Lower bounds from smaller clusters, for charges (+3, −1, −2, −1) of masses (3, 1.5, 1.5, 1)

Four point charges move in continuous three-dimensional space, with H = Σ pᵢ²/2mᵢ + Σᵢ<ⱼ qᵢqⱼ/rᵢⱼ and ħ = 1. Particles 1 to 4 have charges +3, −1, −2, −1 and masses 3, 1.5, 1.5, 1. E is the bottom of the spectrum, at zero total momentum. Labels such as 12 name groups of particles. Bound E by splitting H.

Bounds are rounded outwards (lower ones down, upper ones up). Gaps, and percentages of them, come from the printed numbers.

If H is split into pieces, E is at least the sum of their ground energies. An attraction −g/r with kinetic energy νk²/2, where the momentum k is conjugate to the separation, has the ground energy −g²/(2ν). An isolated pair has ν = 1/mᵢ + 1/mⱼ:
attracting pairs | g | ν | energy alone
12 | 3 | 1 | −4.5
13 | 6 | 1 | −18
14 | 3 | 4/3 | −3.375

Drop the repulsions (23, 24, 34) and divide each particle's kinetic energy equally among its attractions. Rounded down, the pairs get ν₁₂ = ν₁₃ = 7/9; ν₁₄ = 10/9, so E ≥ −½[9/(7/9) + 36/(7/9) + 9/(10/9)] ≥ −32.979. Better, particle 1 gives all to 13. Then ν₁₂ = 2/3; ν₁₃ = ν₁₄ = 1, and E ≥ −½[9/(2/3) + 36/1 + 9/1] = −29.250.

At zero total momentum p₁ can be eliminated, and any combination Σcₙpₙ with cⱼ − cᵢ = 1 (and c₁ = 0) is conjugate to the separation of i and j. A semidefinite program picks
k₁₂ = p₂ + 0.076p₃ + 0.164p₄, ν₁₂ = 0.921
k₁₃ = 0.261p₂ + p₃ + 0.27p₄, ν₁₃ = 0.991
k₁₄ = 0.091p₂ + 0.044p₃ + p₄, ν₁₄ = 1.235
To three decimals, Σνk² is 0.999p₂² + 0.999p₃² + 1.332p₄² + 0.667p₂·p₃ + 0.667p₂·p₄ + 0.667p₃·p₄, and twice the kinetic energy is p₂² + p₃² + 1.333p₄² + 0.667p₂·p₃ + 0.667p₂·p₄ + 0.667p₃·p₄. Unrounded, the latter minus the former is positive semidefinite. So E ≥ −½[9/0.921 + 36/0.991 + 9/1.235] ≥ −26.694.

A triple can also keep part of a repulsion. Each takes a positive part of the kinetic form, which fixes its three ν (rounded here, with their shares of the isolated values; the rest of each is spent in triples that lack that pair). Its energy is at least inf (hφ)/φ for its Hamiltonian h and any φ > 0 (Barta). Here log φ is a polynomial of 255 terms in compactified distances, and Bernstein expansions verify the infimum. With optimized shares:
123: potential −2.28/r₁₂ − 4.56/r₁₃ + 2/r₂₃, with ν₁₂ = 0.5366 (54%), ν₁₃ = 0.7591 (76%), ν₂₃ = 0.7202 (54%). Its pair 13 alone would have −13.70, and the triple is above −13.9092.
124: potential −0.72/r₁₂ − 0.96/r₁₄ + 1/r₂₄, with ν₁₂ = 0.4565 (46%), ν₁₄ = 0.8116 (61%), ν₂₄ = 0.7826 (47%). Its pair 12 alone would have −0.5678, and the triple is above −0.5693.
134: potential −1.44/r₁₃ − 2.04/r₁₄ + 2/r₃₄, with ν₁₃ = 0.2409 (24%), ν₁₄ = 0.4834 (36%), ν₃₄ = 0.4060 (24%). Its pair 13 alone would have −4.304, and the triple is above −4.3466.
So E ≥ −13.9092 − 0.5693 − 4.3466 ≥ −18.826.

From above, the separately calculated fragments 123 + 4 give E ≤ −18.690, which 200 correlated Gaussians don't improve. Relative to that energy:
pieces | E ≥ | gap | seconds
pairs, equal shares | −32.979 | 76% | –
pairs, tuned shares | −29.250 | 57% | –
pairs, mixed momenta | −26.694 | 43% | 0.03
triples | −18.826 | 0.73% | 68
Thus −18.826 ≤ E ≤ −18.690, from the row for triples. Triples close 98% of the gap that pairs leave.

The rest is uncertified. The triples' own trial energies add up to −18.736, so up to about 66% of their gap comes from bounding them, and the rest from the splitting. With the repulsions dropped, the best triples would give about −26.6. The last column is the loss, relative to |E|, of the best splitting without that triple and its copies.
triple | loss without it
123 | 23%
124 | 2.5%
134 | 15%